An off-centre donor in a flat parabolic wire and a perpendicular magnetic field

The confinement has ω_x = 1, and B = 2 lies along z. In effective atomic units and without spin, H = ½(p + A)² + ½(x − 0.5)² − 1/r, with A = (0, 2x). Enclose E, the second level, in the 2D continuum.

Bounds, including intermediate ones, are rounded outwards (lower ones down, upper ones up). Gaps and percentages come from the printed numbers.

Expanded, H = H₀ − 1/r with H₀ = ½p² + 2.5x² − ½x + 2x p_y + 0.125. Its normal modes have Ω⁴ − 5Ω² = 0, or Ω = 0 and 2.236. So its spectrum starts at E₀ ≈ 1.118.

Giving 0.075p² to the attraction puts its level n = 3/2 at −(2/9)/0.15. Then H₀ − 0.075p² has Ω⁴ − 4.25Ω² = 0, or Ω = 0 and 2.06155; and a classical minimum of −0.3, so it's at least 0.7307. Together, E ≥ −0.7508.

To prove E ≥ ε, show that H − ε has at most one negative eigenvalue. For a share t of the kinetic energy, write H − ε = [t(p² + λ²)/2 − 1/r] + W. The bracket is diagonal in the Sturmians, which are Coulomb functions with the common exponent λ and ⟨1/r⟩ = 1. Its entries are tλn − 1, with n = radial nodes + |m| + ½, so only the first few are negative. If W ≥ 0, then W ≥ WP(PWP)⁻¹PW for any projector P (Aronszajn), and with P on a few Sturmians that leaves a finite matrix.

Now P takes all Sturmians with n ≤ N. The upper bound is Rayleigh–Ritz's in the same shells, with its own λ, and both are checked in interval arithmetic.
N | functions | λ | t | lower | upper | gap/binding | seconds, given λ
3/2 | 4 | 3.5 | 0.14 | −0.06 | 1.07 | 1.5 | 0.01
5/2 | 9 | 3.5 | 0.121 | 0.12 | 0.79 | 0.86 | 0.02
9/2 | 25 | 4 | 0.09 | 0.263 | 0.47 | 0.27 | 0.02
13/2 | 49 | 4 | 0.085 | 0.309 | 0.378 | 0.089 | 0.02
19/2 | 100 | 4 | 0.083 | 0.3337 | 0.3468 | 0.017 | 0.03
27/2 | 196 | 4 | 0.082 | 0.3409 | 0.34296 | 0.0027 | 0.09
39/2 | 400 | 5 | 0.056 | 0.342664 | 0.3427216 | 7.4e-5 | 0.3
51/2 | 676 | 6 | 0.04 | 0.3427170 | 0.3427184 | 1.8e-6 | 0.9
With E₀ ≈ 1.11803399, the binding energy obeys 0.7753155 ≤ E₀ − E ≤ 0.7753170, and relative gaps use its lower end. The earlier lower bound falls short of the best upper one by 141% (shared kinetic energy).

Keeping only the lowest angular momenta, at N = 27/2 and the same λ, with t searched afresh:
max abs(m) | its weight in ψ at N = 51/2 (uncertified) | lower | upper
0 | 0.0391 | −1.0 | 3.1
1 | 0.7395 | 0.14 | 0.68
2 | 0.1266 | 0.18 | 0.61
3 | 0.0764 | 0.279 | 0.412
4 | 0.0093 | 0.293 | 0.392

The best Ritz function's moments (uncertified) are ⟨1/r⟩ ≈ 1.03, ⟨x²⟩ ≈ 0.597, ⟨y²⟩ ≈ 1.11, ⟨x⟩ ≈ 0.412 and ⟨L_z⟩ ≈ −0.749.

Other levels, bounded the same way:
sector | level | lower | upper | level − E ≥ | ≤
all states | 1 | −1.65217 | −1.65206 | −1.99489 | −1.99477

Varying a factor on the confining frequencies:
factor | E₀ | binding at least | at most
0.3 | 1.011 | 0.92935 | 0.92947
0.7 | 1.059 | 0.84172 | 0.84176
1 | 1.118 | 0.77531 | 0.77532
1.4 | 1.221 | 0.69742 | 0.69763